Four electrons on a sphere

Four electrons move on a continuous sphere of radius R = 1.5 bohr. In units of R and ħ²/mR², and with angular momenta l, H = Σ½lᵢ² + ΣV over six pairs, with V = 1.5/r along the chord r. E is the lowest level of symmetry ¹F°.

Bounds are rounded outwards (lower ones down, upper ones up). Gaps come from the printed numbers.

Shells l = 0, 1, 2, 3, … have energies 0, 1, 3, 6, … This symmetry first occurs in the configuration s²pd, and has 1, 2, 3, 3, 1, 4, 10, … multiplets at kinetic energies 4, 6, 7, 8, 9, 10, 11, … So r ≤ 2 gives E ≥ 4 + 6 × 0.75 = 8.5.

In Legendre polynomials 1/r = ΣPₖ and r = 4/3 − (4/5)P₁ − (4/21)P₂ − (4/45)P₃ − … By exchange symmetry and angular momentum J, that state and the first of some other symmetries have these numbers of pairs.
pair | J | ⟨1/r⟩ = ⟨P₀⟩ + ⟨P₁⟩ + … | ⟨r⟩ | ¹F° | ³F° | ⁵Fᵉ | ³D°
s², symmetric | 0 | 1 | 4/3 | 1 | 1 | 0 | 0
sp, antisymmetric | 1 | 1 − 1/3 = 2/3 | 8/5 | 3/2 | 3/2 | 2 | 5/2
sp, symmetric | 1 | 1 + 1/3 = 4/3 | 16/15 | 1/2 | 1/2 | 0 | 1/2
sd, antisymmetric | 2 | 1 + 0 − 1/5 = 4/5 | 48/35 | 3/2 | 3/2 | 1 | 0
sd, symmetric | 2 | 1 + 0 + 1/5 = 6/5 | 136/105 | 1/2 | 1/2 | 0 | 0
p², antisymmetric | 1 | 1 + 0 − 1/5 = 4/5 | 48/35 | 0 | 0 | 1 | 3/2
p², symmetric | 2 | 1 + 0 + 1/25 = 26/25 | 232/175 | 0 | 0 | 0 | 3/2
pd, antisymmetric | 2 | 1 + 1/5 − 1/5 − 3/35 = 32/35 | 128/105 | 0 | 0 | 2/3 | 0
pd, antisymmetric | 3 | 1 − 2/5 + 2/35 − 3/245 = 158/245 | 1208/735 | 0 | 1 | 4/3 | 0
pd, symmetric | 3 | 1 + 2/5 + 2/35 + 3/245 = 72/49 | 736/735 | 1 | 0 | 0 | 0
For ¹F°, first order is 4 + 1.5 × (1.0000 + 1.0000 + 0.6667 + 1.2000 + 0.6000 + 1.4694), so E ≤ 12.905. Bazley's V ≥ Π(ΠV⁻¹Π)⁻¹Π, with Π projecting on this configuration, puts 1/⟨r⟩ for ⟨1/r⟩, giving 4 + 1.5 × (0.7500 + 0.9375 + 0.4688 + 1.0938 + 0.3860 + 0.9986) ≈ 10.952, but the untouched levels start at 6, so only that much is proved.

Projecting V + c on all products under a kinetic cut leaves the others above cut − 6c. For example 1/(V + 2.8) ≈ 0.245 − 0.0580P₁ − 0.0364P₂ − 0.0250P₃ − … Against Rayleigh–Ritz there, relative to the Coulomb shift 8.03:
cut | multiplets | c | lower | upper | gap | time
8 | 6 | 0 | 8.000 | 12.507 | 56% | 40 ms
11 | 14 | 0 | 11.000 | 12.253 | 16% | 70 ms
16 | 46 | 0.6 | 11.775 | 12.102 | 4.1% | 0.22 s
22 | 118 | 1.6 | 11.855 | 12.052 | 2.5% | 0.62 s
29 | 260 | 2.8 | 11.898 | 12.031 | 1.7% | 2.5 s
At the last cut c = 0 would give 11.856. Altogether 11.898 ≤ E ≤ 12.031. In the trial state's main configurations, the projected (and trial) state has weight 0.878 (0.853) in s²pd, 0.044 (0.049) in p³d, 0.035 (0.039) in spd², 0.014 (0.020) in s²df and 0.012 (0.013) in sp²f, and its pairs average P₁ ≈ −0.089 (−0.093), P₂ ≈ −0.053 (−0.059) and P₃ ≈ −0.012 (−0.017).

The same method encloses those other symmetries' lowest levels.
symmetry | first in | first order | lowest level | against E
³F° | s²pd | 4 + 1.5 × (1.0000 + 1.0000 + 0.6667 + 1.2000 + 0.6000 + 0.6449) ≈ 11.667 | [11.015, 11.103] | 0.795 to 1.016 below
⁵Fᵉ | sp²d | 5 + 1.5 × (1.3333 + 0.8000 + 0.8000 + 0.6095 + 0.8599) ≈ 11.604 | [11.4971, 11.5056] | 0.3924 to 0.5339 below
³D° | sp³ | 3 + 1.5 × (1.6667 + 0.6667 + 1.2000 + 1.5600) ≈ 10.640 | [9.950, 10.016] | 1.882 to 2.081 below